Stability against breakup of charges (−1, +2, +2, −2) of masses (3, 2, 1, 1) in a plane

Four point charges move in a continuous plane, with H = Σ pᵢ²/2mᵢ + Σᵢ<ⱼ qᵢqⱼ/rᵢⱼ and ħ = 1. Particles 1 to 4 have charges −1, +2, +2, −2 and masses 3, 2, 1, 1. E is the bottom of the spectrum, at zero total momentum. Labels such as 12 name groups of particles. Is there a bound state, and by how much?

All bounds are rounded outwards (lower ones down, upper ones up), with T and the required −V rounded up. Percentages come from the printed numbers and, except the first trial function's, are rounded down.

By the HVZ theorem the continuum starts at the lowest breakup into two fragments. A trial energy proves binding only against lower bounds on those. A fragment with no attraction counts as 0, and a pair with attraction −g/r and ν = 1/mᵢ + 1/mⱼ has −2g²/ν. Triples are bounded below by a verified local energy (Barta) or by their pairs. Upper bounds come from Gaussians or from their own breakups. Rounded outwards:
12: g = 2, ν = 5/6, energy −9.6
13: g = 2, ν = 4/3, energy −6
24: g = 4, ν = 1.5, energy [−21.3334, −21.3333]
34: g = 4, ν = 2, energy −16
123: [−9.6153, −9.6000], not shown to be below its pair 12
124: [−21.8324, −21.6911], at least 1.6% below its pair 24
134: [−16.2146, −16.1145], at least 0.71% below its pair 34
234: [−22.0352, −21.9164], at least 2.7% below its pair 24

The breakups are:
fragments | their charges | energy
13 + 24 | +1, 0 | [−27.3334, −27.3333]
12 + 34 | +1, 0 | −25.6
234 + 1 | +2, −1 | [−22.0352, −21.9164]
124 + 3 | −1, +2 | [−21.8324, −21.6911]
134 + 2 | −1, +2 | [−16.2146, −16.1145]
123 + 4 | +3, −2 | [−9.6153, −9.6000]
14 + 23 | −3, +4 | 0
The lowest is 13 + 24.

A first trial function is exp(−Σ aᵢⱼrᵢⱼ²), with a₁₂ = 0.061, a₁₃ = 3.5, a₂₄ = 11, a₃₄ = 0.042 and the rest zero. Its kinetic energy is Σaν ≈ (0.061 × 5/6 + 3.5 × 4/3 + 11 × 1.5 + 0.042 × 2) ≈ 21.30. Each ⟨1/r⟩ is √(2π/Ω), where Ω is the pair's resistance in a network of conductances aᵢⱼ: Ω₁₂ = 9.771, Ω₁₃ = 0.2837, Ω₁₄ = 9.788, Ω₂₃ = 9.824, Ω₂₄ = 0.09071, Ω₃₄ = 9.840. The potential energy is −2 × 0.8019 − 2 × 4.706 + 2 × 0.8012 + 4 × 0.7997 − 4 × 8.323 − 4 × 0.7991 ≈ −42.70. The total, about −21.40, is 22% short of −27.3334.

Sums of such Gaussians, with every aᵢⱼ locally optimized as a random search adds terms, under a growing cap on their widths, give in ball arithmetic the upper bounds U. Margins are relative, and rounded down.
Gaussians | U | margin below −27.3334 | seconds
1 | −21.44 | −21.6% | 0.06
3 | −25.87 | −5.36% | 0.3
8 | −27.36 | 0.0973% | 0.5
20 | −29.2609 | 7.05% | 1.3
60 | −29.6059 | 8.31% | 3.2
200 | −29.6462 | 8.46% | 11

U first passes −27.3334 with eight Gaussians. The system is bound, by at least 2.31. A separate splitting of H into triples gives E ≥ −34.170, so the binding energy is at most 6.84.

In the last trial state (⟨1/r⟩ is rounded so as to raise the energy, and ⟨r⟩ is uncertified):
pairs | qᵢqⱼ | ⟨1/r⟩ | ⟨r⟩ | ⟨r⟩ of the pair alone
12 | −2 | 6.7518 | 0.314 | 0.208
13 | −2 | 5.1836 | 0.366 | 0.333
14 | +2 | 4.1484 | 0.386 | –
23 | +4 | 3.4305 | 0.440 | –
24 | −4 | 8.6499 | 0.251 | 0.188
34 | −4 | 5.7100 | 0.367 | 0.250
Its potential energy is thus V ≤ −59.291, and its kinetic energy is found to be T ≤ 8.3451/m₁ + 14.688/m₂ + 6.4214/m₃ + 13.100/m₄. For other masses the same state, best dilated, gives E ≤ −V²/(4T). That proves binding if it's below each breakup whose fragments don't have opposite charges, since a 1/r tail binds any that do. For example:
change | T | E ≤ | those breakups ≥ | verdict
m₁ × 0.8 | 30.343 | −28.964 | −26.981 (13 + 24) | bound
m₁ × 1.25 | 29.091 | −30.210 | −27.650 (13 + 24) | bound
m₂ × 0.8 | 31.484 | −27.914 | −25.693 (13 + 24) | bound
m₂ × 1.25 | 28.179 | −31.188 | −28.858 (13 + 24) | bound
m₃ × 0.8 | 31.253 | −28.120 | −26.386 (13 + 24) | bound
m₃ × 1.25 | 28.363 | −30.985 | −28.393 (13 + 24) | bound
m₄ × 0.8 | 32.923 | −26.694 | −24.286 (13 + 24) | bound
m₄ × 1.25 | 27.028 | −32.516 | −30.616 (13 + 24) | bound
At the original masses it's enough that −V ≥ 56.935 > √(4 × 29.648 × 27.3334). The repulsions add up to at most 22.02 and can only raise thresholds, so they could all be 10% stronger.